Choosing moments to bound the energy of an acyclic C₁₄H₁₆ anion in the extended Hubbard model

The neutral parent is C₁₄H₁₆, with the SMILES [CH2]C(=C)C([CH2])=C(C(=C)C=C)C(=C)C=C. Its 14 carbons, numbered in that order, have one π orbital each, and the 13 bonds are 1–2–3, 4–5, 6–7–8, 9–10, 11–12, 13–14, 2–4, 4–6, 6–11, 7–9 and 11–13. The Hamiltonian is H = −t Σ hᵢⱼ + U Σ nᵢ↑nᵢ↓ + V Σ (nᵢ − 1)(nⱼ − 1), where hᵢⱼ = Σσ (c†ᵢσ cⱼσ + h.c.) hops along a bond. Here t = 1, U = 3 and V = 0.5 on the bonds, so energies are in units of t.

E₀ is the lowest energy of this finite lattice model with 15 π electrons. Which of 10 families of constraints raise a lower bound on it most cheaply?

Bounds are rounded outwards (lower ones down, upper ones up). Unless stated otherwise, gaps and percentages come from the printed numbers.

The Hückel levels are ±2.3155, ±1.7797, ±1.6180, ±1, ±0.6864, ±0.6180 and 0 (twice), so 15 free electrons leave an open shell, with three in the two orbitals at 0, at a total of −16.04. With the interaction, the best determinant found gives E₀ ≤ −6.181, and a matrix-product state of bond dimension 200 gives E₀ ≤ −7.488. Their difference, 1.307, serves as the correlation energy.

A ground state chosen with total Sᶻ = ½ makes the matrix ⟨A†B⟩ positive semidefinite for A, B in any list of operators, and has ⟨A†(Σnᵢ − 15)⟩ = ⟨A†(Sᶻ − ½)⟩ = 0, so the least ⟨H⟩ under these conditions is a lower bound. The first list has 1, cᵢσ, nᵢ, nᵢ↑nᵢ↓, cᵢ↑cᵢ↓, the spins Sᵢ and their adjoints. Averaging over the four permutations of the atoms that preserve H leaves 623 unknown moments, and the bound is −13.381. No state has the optimal moments found. They make atom 9 empty, single and double with probabilities p₀ = 0.000, p₁ = 0.975 and p₂ = 0.025, for which Cauchy–Schwarz limits √(⟨h₇₉⟩² + ⟨h₉,₁₀⟩²) to √(8p₁)(√p₀ + √p₂) = 0.44, yet they have √(0.810² + 1.823²) = 1.99.

At atom 2 the equations of motion are
  [c₂↑, H] = −c₁↑ − c₃↑ − c₄↑ + 3n₂↓c₂↑ + φc₂↑,
  [n₂↓c₂↑, H] = 3n₂↓c₂↑ + φn₂↓c₂↑ − (n₂↓c₁↑ − S⁻₂c₁↓ + c†₁↓c₂↑c₂↓) − (n₂↓c₃↑ − S⁻₂c₃↓ + c†₃↓c₂↑c₂↓) − (n₂↓c₄↑ − S⁻₂c₄↓ + c†₄↓c₂↑c₂↓),
where φ = 0.5(n₁ − 1) + 0.5(n₃ − 1) + 0.5(n₄ − 1) is the potential of the other atoms.
They suggest some of these 10 candidates, each taken together with adjoints, spin-rotated images and i ↔ j:
- Hubbard operators: nᵢ↓cᵢ↑ on the 14 atoms
- bond hops: c†ᵢσ cⱼσ′ on the 13 bonds
- spin-dressed electrons: Sᶻᵢcⱼ↑ + S⁻ᵢcⱼ↓ on the 13 bonds
- pair-dressed holes: c†ⱼ↓cᵢ↑cᵢ↓ on the 13 bonds
- spin-dressed Hubbard operators: Sᶻᵢ(nⱼ↓ − ½)cⱼ↑ + S⁻ᵢ(nⱼ↑ − ½)cⱼ↓ on the 13 bonds
- distant spin dressings: Sᶻᵢcₖ↑ + S⁻ᵢcₖ↓ on the 17 pairs i, k two bonds apart
- distant pair dressings: c†ₖ↓cᵢ↑cᵢ↓ on the 17 pairs i, k two bonds apart
- two-site density matrices: ρ ⪰ 0 on the 13 bonds
- three-site density matrices: ρ ⪰ 0 on the 17 connected triples
- stationarity conditions: ⟨[H, A†B]⟩ = 0, true of any eigenstate, for A and B of the form cᵢ↑ or nᵢ↓cᵢ↑

Each round tries every candidate left. The table gives the share of the remaining gap that it closes, and in brackets the moments that it adds. Of those that close at least 2% and a third of the round's largest share, the best per added moment is kept. A row ends when its family is kept, and too large means over 3500 moments. Nothing tried in round 5 reaches 2%, so we stop there. Figures for sets whose bounds aren't printed use unrounded values.

candidate | round 1 | round 2 | round 3 | round 4 | round 5
Hubbard operators | 65% (272) | 58% (224)
bond hops | 79% (1027) | 66% (995) | 36% (995) | 42% (904)
spin-dressed electrons | <0.1% (653) | 37% (605) | 33% (897)
pair-dressed holes | 46% (588) | 20% (556) | 5% (848) | 13% (1330) | too large
spin-dressed Hubbard operators | <0.1% (704) | 14% (656) | 15% (897) | 35% (1290) | too large
distant spin dressings | <0.1% (940) | 3% (940) | 12% (1234) | too large | too large
distant pair dressings | 2% (848) | 1% (848) | 4% (1182) | too large | too large
two-site density matrices | 42% (48)
three-site density matrices | 72% (1787) | 51% (1739) | 43% (1677) | 49% (1422) | too large
stationarity conditions | 0% (346) | 0% (346) | 0% (346) | 0% (346) | 0.1% (330)

round | added | moments | largest block | seconds for the kept set | E₀ ≥ | gap/correlation energy
1 | two-site density matrices | 671 | 26 | 0.8 | −10.882 | 260%
2 | Hubbard operators | 895 | 26 | 1.0 | −8.914 | 109%
3 | spin-dressed electrons | 1792 | 34 | 4.2 | −8.441 | 73%
4 | bond hops | 2696 | 58 | 16 | −8.045 | 43%

The spin-dressed electrons work together with the two-site density matrices: they raise the bound by under 0.001 in round 1, but by 1.261 in round 2. Once the Hubbard operators are in, the gain from bond hops falls from 2.225 to 0.508. Leaving one family out of the final set multiplies its gap by 1.18 (two-site density matrices), 1.31 (Hubbard operators), 1.65 (spin-dressed electrons) and 1.71 (bond hops).

Here are some uncertified moments of the optima found, beside the symmetry-averaged trial state's. Spin correlations are left out where the energy needn't fix them yet.

moment | round 1 | round 2 | round 4 | trial state
⟨n₁⟩ | 1.165 | 1.081 | 1.075 | 1.017
⟨n₂⟩ | 1.006 | 1.044 | 1.056 | 1.007
⟨n₄⟩ | 1.022 | 1.025 | 1.065 | 1.066
⟨n₅⟩ | 1.125 | 1.141 | 1.106 | 1.147
⟨n₆⟩ | 1.084 | 1.088 | 1.122 | 1.235
⟨n₇⟩ | 1.030 | 1.053 | 1.071 | 1.064
⟨n₈⟩ | 1.113 | 1.129 | 1.100 | 1.144
⟨n₁↑n₁↓⟩ | 0.186 | 0.134 | 0.136 | 0.098
⟨n₂↑n₂↓⟩ | 0.116 | 0.205 | 0.201 | 0.170
⟨n₄↑n₄↓⟩ | 0.110 | 0.194 | 0.206 | 0.216
⟨n₅↑n₅↓⟩ | 0.156 | 0.198 | 0.169 | 0.213
⟨n₆↑n₆↓⟩ | 0.093 | 0.224 | 0.233 | 0.332
⟨n₇↑n₇↓⟩ | 0.097 | 0.210 | 0.209 | 0.216
⟨n₈↑n₈↓⟩ | 0.136 | 0.180 | 0.161 | 0.210
⟨h₁₂⟩ | 1.216 | 1.217 | 1.149 | 1.157
⟨h₂₄⟩ | 0.983 | 0.775 | 0.784 | 0.661
⟨h₄₅⟩ | 1.290 | 1.345 | 1.296 | 1.369
⟨h₄₆⟩ | 1.027 | 0.976 | 0.935 | 0.912
⟨h₆₇⟩ | 0.957 | 0.942 | 0.932 | 0.904
⟨h₇₈⟩ | 1.144 | 1.278 | 1.261 | 1.347
⟨h₇₉⟩ | 1.251 | 0.908 | 0.827 | 0.723
⟨S₁·S₂⟩ | – | – | −0.273 | −0.294
⟨S₂·S₄⟩ | – | – | −0.113 | −0.072
⟨S₄·S₅⟩ | – | – | −0.330 | −0.339
⟨S₄·S₆⟩ | – | – | −0.162 | −0.109
⟨S₆·S₇⟩ | – | – | −0.164 | −0.106
⟨S₇·S₈⟩ | – | – | −0.317 | −0.330

With the multipliers checked in interval arithmetic, the families kept give −8.045 ≤ E₀ ≤ −7.488. For other values of V, here is the bracket with the first list and Hubbard operators, and the share of it that one more family closes. Families that would need 1800 moments or more in the original model are left out.

V | 0 | 0.375 | 0.75 | 1.5 | 3
E₀ ≤ | −6.757 | −7.290 | −7.915 | −9.614 | −19.113
E₀ ≥ | −7.839 | −9.071 | −10.526 | −14.424 | −26.057
spin-dressed electrons | 54% | 28% | 14% | 5% | 3%
pair-dressed holes | 9% | 5% | 3% | 2% | 2%
spin-dressed Hubbard operators | 14% | 7% | 3% | 1% | 1%
two-site density matrices | 9% | 30% | 27% | 22% | 23%
stationarity conditions | 1% | 0% | 0% | 0% | 0%